Squares of differential operators for a quartic dispersion

(a) On the line, with p = −i d/dx, let H = p⁴ + 2px²p + 2p² + 2x⁴ − x². Enclose E₀, the infimum of ⟨H⟩.
(b) As in (a), with H = p⁴ + 2px²p + 3p² + 2x⁴ − x².
(c) As in (a), with H = p⁴ + 2px²p + 4p² + 2x⁴ − x².

Bounds are rounded outwards (lower ones down, upper ones up). Gaps and percentages come from the rounded numbers as printed.

(a) H is real, so take ψ real. Products are reduced by parts: ∫fψψ′ = −½∫f′ψ², ∫fψ′ψ″ = −½∫f′ψ′² and ∫fψψ″ = ∫(½f″ψ² − fψ′²).

The squares
  ‖ψ″ − x²ψ + ψ‖² = ⟨p⁴ + 2px²p − 2p² + x⁴ − 2x² − 1⟩
  ‖x²ψ − (2/3)ψ‖² = ⟨x⁴ − (4/3)x² + 4/9⟩
  4‖ψ′ + (3/4)xψ‖² = ⟨4p² + (9/4)x² − 3⟩
  (1/12)‖xψ‖² = ⟨(1/12)x²⟩
add up to ⟨H − 32/9⟩, so E₀ ≥ 32/9 > 3.55.

The state e^(−x²/2) has ⟨p⁴⟩ = 3/4, ⟨px²p⟩ = 3/4, ⟨p²⟩ = 1/2, ⟨x⁴⟩ = 3/4 and ⟨x²⟩ = 1/2, so E₀ ≤ 3/4 + 3/2 + 1 + 3/2 − 1/2 = 17/4 = 4.25.

So 3.55 ≤ E₀ ≤ 4.25, a gap of 21% of the height above the least value of H's Weyl symbol (3.36). Numerically (uncertified) E₀ ≈ 4.236. On the same scale the lower bound misses it by 20%, and the upper by 0.42%.

(b) The squares
  ‖ψ″ − x²ψ + ψ‖² = ⟨p⁴ + 2px²p − 2p² + x⁴ − 2x² − 1⟩
  ‖x²ψ − (2/3)ψ‖² = ⟨x⁴ − (4/3)x² + 4/9⟩
  5‖ψ′ + (2/3)xψ‖² = ⟨5p² + (20/9)x² − 10/3⟩
  (1/9)‖xψ‖² = ⟨(1/9)x²⟩
add up to ⟨H − 35/9⟩, so E₀ ≥ 35/9 > 3.888.

Mixing xψ′ into the squares does better:
  ‖ψ″ + (141/100)x²ψ + (219/100)xψ′ + (41/50)ψ‖² = ⟨p⁴ + (19761/10000)px²p − (383/100)p² + (19881/10000)x⁴ − (69513/10000)x² + 8483/5000⟩
  (119/10000)‖x²ψ + (121/119)xψ′ − (62/119)ψ‖² = ⟨(14641/1190000)px²p + (119/10000)x⁴ − (487/10000)x² + 5673/595000⟩
  (69/5950)‖xψ′ + (1/23)ψ‖² = ⟨(69/5950)px²p − 33/68425⟩
  (683/100)‖ψ′ + (640/683)xψ‖² = ⟨(683/100)p² + (4096/683)x² − 32/5⟩
  (2/683)‖xψ‖² = ⟨(2/683)x²⟩
These add up to ⟨H − 10797/2300⟩, so E₀ ≥ 10797/2300 > 4.694.

The state e^(−x²/2) has ⟨p⁴⟩ = 3/4, ⟨px²p⟩ = 3/4, ⟨p²⟩ = 1/2, ⟨x⁴⟩ = 3/4 and ⟨x²⟩ = 1/2, so E₀ ≤ 3/4 + 3/2 + 3/2 + 3/2 − 1/2 = 19/4 = 4.75.

So 4.694 ≤ E₀ ≤ 4.750, a gap of 1.5% of the height above the least value of H's Weyl symbol (3.85). Numerically (uncertified) E₀ ≈ 4.7215. On the same scale the lower bounds 3.888 and 4.694 miss it by 22% and 0.71%, and the upper by 0.74%.

(c) The squares
  ‖ψ″ − x²ψ + (6/5)ψ‖² = ⟨p⁴ + 2px²p − (12/5)p² + x⁴ − (12/5)x² − 14/25⟩
  ‖x²ψ − (3/5)ψ‖² = ⟨x⁴ − (6/5)x² + 9/25⟩
  (32/5)‖ψ′ + (5/8)xψ‖² = ⟨(32/5)p² + (5/2)x² − 4⟩
  (1/10)‖xψ‖² = ⟨(1/10)x²⟩
add up to ⟨H − 21/5⟩, so E₀ ≥ 21/5 = 4.2.

Mixing xψ′ into the squares does better:
  ‖ψ″ + (141/100)x²ψ + (219/100)xψ′ + (19/25)ψ‖² = ⟨p⁴ + (19761/10000)px²p − (371/100)p² + (19881/10000)x⁴ − (14241/2000)x² + 4333/2500⟩
  (119/10000)‖x²ψ + (121/119)xψ′ − (116/119)ψ‖² = ⟨(14641/1190000)px²p + (119/10000)x⁴ − (119/2000)x² + 6873/297500⟩
  (69/5950)‖xψ′ + (44/69)ψ‖² = ⟨(69/5950)px²p − 22/8211⟩
  (771/100)‖ψ′ + (230/257)xψ‖² = ⟨(771/100)p² + (1587/257)x² − 69/10⟩
  (63/12850)‖xψ‖² = ⟨(63/12850)x²⟩
These add up to ⟨H − 3551/690⟩, so E₀ ≥ 3551/690 > 5.146.

The state e^(−7x²/16) has ⟨p⁴⟩ = 147/256, ⟨px²p⟩ = 3/4, ⟨p²⟩ = 7/16, ⟨x⁴⟩ = 48/49 and ⟨x²⟩ = 4/7, so E₀ ≤ 147/256 + 3/2 + 7/4 + 96/49 − 4/7 = 65379/12544 < 5.212.

So 5.146 ≤ E₀ ≤ 5.212, a gap of 1.5% of the height above the least value of H's Weyl symbol (4.31). Numerically (uncertified) E₀ ≈ 5.1838. On the same scale the lower bounds 4.200 and 5.146 miss it by 23% and 0.88%, and the upper by 0.65%.